The quantum defect of the 1s nd series around a charge 2 with an inner particle of mass 5 and charge −1

In atomic units and in the continuum, with a fixed centre, H = p₁²/10 + p₂²/2 − 2/r₁ − 2/r₂ + 1/r₁₂. Write its levels with L = 2 and even parity as −10 + εₙ, for n = 3, 4, …, and bound εₙ.

Final and intermediate bounds are rounded outwards (lower ones down, upper ones up), with their coefficients rounded in the safe direction. Gaps come from the printed bounds.

1. Projection. Let P put particle 1 in e^(−10r), at −10. States orthogonal to P lie above −5/2 − 2 = −9/2 even without repulsion. As ⟨r₁²⟩ = 3/100 ≤ 0.174², Pr₁₂P ≤ √(r² + 0.174²)P, with r = r₂. By Cauchy–Schwarz 1/r₁₂ ≥ P(Pr₁₂P)⁻¹P, so the εₙ lie above the d levels of V = −2/r + 1/√(r² + 0.174²).

2. Tangents. With y = r/0.174, the repulsion is 0.174f(y)/r², where f = y²/√(1 + y²). Its slope y(y² + 2)/(1 + y²)^(3/2) rises until y = √2 and then stays above 1, so f lies above its tangents of slope at most 1, whose coefficients are rounded down here. Each gives a Coulomb potential with a 1/r² term, which is solved by lowering ℓ and n by some δ. The rows include the best of six tangents tried.
At y = 8/15, the line 0.836y − 0.196 gives V ≥ −1.164/r − 0.0342/r², δ = 2.5 − √(2.5² − 0.0684) ≤ 0.0138 and ε₃ ≥ −1.164²/(2·2.9862²) ≥ −0.075970.
At y = 3/4, the line 0.984y − 0.288 gives V ≥ −1.016/r − 0.0502/r², δ = 2.5 − √(2.5² − 0.1004) ≤ 0.0202 and ε₃ ≥ −1.016²/(2·2.9798²) ≥ −0.058128.
At y² = (√5 − 1)/2, the line y − 0.301 gives V ≥ −1/r − 0.0524/r², δ = 2.5 − √(2.5² − 0.1048) ≤ 0.0211 and ε₃ ≥ −1²/(2·2.9789²) ≥ −0.056346.

3. Trial states. The cloud of e^(−10r) has the potential 1/r − (10 + 1/r)e^(−20r) < 1/r. So outer orbitals of charge 1 give εₙ ≤ −1/(2n²), by min–max. In particular ε₃ ≤ −1/18 ≤ −0.055555.

Result: −0.056346 ≤ ε₃ ≤ −0.055555. Relative to the fully screened binding energy, 1/18, the gaps are 36.7% (slope 0.836), 4.6% (slope 0.984) and 1.4% (slope 1). Higher up, with the best of these lines each time:
−0.03159 ≤ −1²/(2·3.9789²) ≤ ε₄ ≤ −1/32 = −0.03125
−0.02017 ≤ −1²/(2·4.9789²) ≤ ε₅ ≤ −1/50 = −0.02
−0.010266 ≤ −1²/(2·6.9789²) ≤ ε₇ ≤ −1/98 ≤ −0.010204
−0.0012527 ≤ −1²/(2·19.9789²) ≤ ε₂₀ ≤ −1/800 = −0.00125
Every member's quantum defect lies between 0 and 0.0211.

Second case. With a fixed centre, H = p₁²/10 + p₂²/2 − 3/r₁ − 3/r₂ + 1/r₁₂. Write its levels with L = 2 and even parity as −45/2 + εₙ, for n = 3, 4, …, and bound εₙ.

1. Projection. Let P put particle 1 in e^(−15r), at −45/2. States orthogonal to P lie above −45/8 − 9/2 = −81/8 even without repulsion. As ⟨r₁²⟩ = 1/75 ≤ 0.116², Pr₁₂P ≤ √(r² + 0.116²)P, with r = r₂. By Cauchy–Schwarz 1/r₁₂ ≥ P(Pr₁₂P)⁻¹P, so the εₙ lie above the d levels of V = −3/r + 1/√(r² + 0.116²).

2. Tangents. With y = r/0.116, the repulsion is 0.116f(y)/r², where f = y²/√(1 + y²).
At y = 8/15, the line 0.836y − 0.196 gives V ≥ −2.164/r − 0.0228/r², δ = 2.5 − √(2.5² − 0.0456) ≤ 0.00914 and ε₃ ≥ −2.164²/(2·2.99086²) ≥ −0.26176.
At y = 3/4, the line 0.984y − 0.288 gives V ≥ −2.016/r − 0.0335/r², δ = 2.5 − √(2.5² − 0.067) ≤ 0.0135 and ε₃ ≥ −2.016²/(2·2.9865²) ≥ −0.22784.
At y² = (√5 − 1)/2, the line y − 0.301 gives V ≥ −2/r − 0.0350/r², δ = 2.5 − √(2.5² − 0.07) ≤ 0.0141 and ε₃ ≥ −2²/(2·2.9859²) ≥ −0.22433.

3. Trial states. The cloud of e^(−15r) has the potential 1/r − (15 + 1/r)e^(−30r) < 1/r. So outer orbitals of charge 2 give εₙ ≤ −2/n², by min–max. In particular ε₃ ≤ −2/9 ≤ −0.22222.

Result: −0.22433 ≤ ε₃ ≤ −0.22222. Relative to the fully screened binding energy, 2/9, the gaps are 17.8% (slope 0.836), 2.5% (slope 0.984) and 0.95% (slope 1). Higher up, with the best of these lines each time:
−0.12589 ≤ −2²/(2·3.9859²) ≤ ε₄ ≤ −1/8 = −0.125
−0.08046 ≤ −2²/(2·4.9859²) ≤ ε₅ ≤ −2/25 = −0.08
−0.04099 ≤ −2²/(2·6.9859²) ≤ ε₇ ≤ −2/49 ≤ −0.04081
−0.0050071 ≤ −2²/(2·19.9859²) ≤ ε₂₀ ≤ −1/200 = −0.005
Every member's quantum defect lies between 0 and 0.0141.

Third case. With a fixed centre, H = p₁²/10 + p₂²/2 − 4/r₁ − 4/r₂ + 1/r₁₂. Write its levels with L = 2 and even parity as −40 + εₙ, for n = 3, 4, …, and bound εₙ.

1. Projection. Let P put particle 1 in e^(−20r), at −40. States orthogonal to P lie above −10 − 8 = −18 even without repulsion. As ⟨r₁²⟩ = 3/400 ≤ 0.0867², Pr₁₂P ≤ √(r² + 0.0867²)P, with r = r₂. By Cauchy–Schwarz 1/r₁₂ ≥ P(Pr₁₂P)⁻¹P, so the εₙ lie above the d levels of V = −4/r + 1/√(r² + 0.0867²).

2. Tangents. With y = r/0.0867, the repulsion is 0.0867f(y)/r², where f = y²/√(1 + y²).
At y = 8/15, the line 0.836y − 0.196 gives V ≥ −3.164/r − 0.0170/r², δ = 2.5 − √(2.5² − 0.034) ≤ 0.00681 and ε₃ ≥ −3.164²/(2·2.99319²) ≥ −0.55870.
At y = 3/4, the line 0.984y − 0.288 gives V ≥ −3.016/r − 0.0250/r², δ = 2.5 − √(2.5² − 0.05) ≤ 0.0101 and ε₃ ≥ −3.016²/(2·2.9899²) ≥ −0.50877.
At y² = (√5 − 1)/2, the line y − 0.301 gives V ≥ −3/r − 0.0261/r², δ = 2.5 − √(2.5² − 0.0522) ≤ 0.0105 and ε₃ ≥ −3²/(2·2.9895²) ≥ −0.50352.

3. Trial states. The cloud of e^(−20r) has the potential 1/r − (20 + 1/r)e^(−40r) < 1/r. So outer orbitals of charge 3 give εₙ ≤ −9/(2n²), by min–max. In particular ε₃ ≤ −1/2 = −0.5.

Result: −0.50352 ≤ ε₃ ≤ −0.5. Relative to the fully screened binding energy, 1/2, the gaps are 11.7% (slope 0.836), 1.8% (slope 0.984) and 0.70% (slope 1). Higher up, with the best of these lines each time:
−0.2828 ≤ −3²/(2·3.9895²) ≤ ε₄ ≤ −9/32 ≤ −0.2812
−0.18076 ≤ −3²/(2·4.9895²) ≤ ε₅ ≤ −9/50 = −0.18
−0.09212 ≤ −3²/(2·6.9895²) ≤ ε₇ ≤ −9/98 ≤ −0.09183
−0.011262 ≤ −3²/(2·19.9895²) ≤ ε₂₀ ≤ −9/800 = −0.01125
Every member's quantum defect lies between 0 and 0.0105.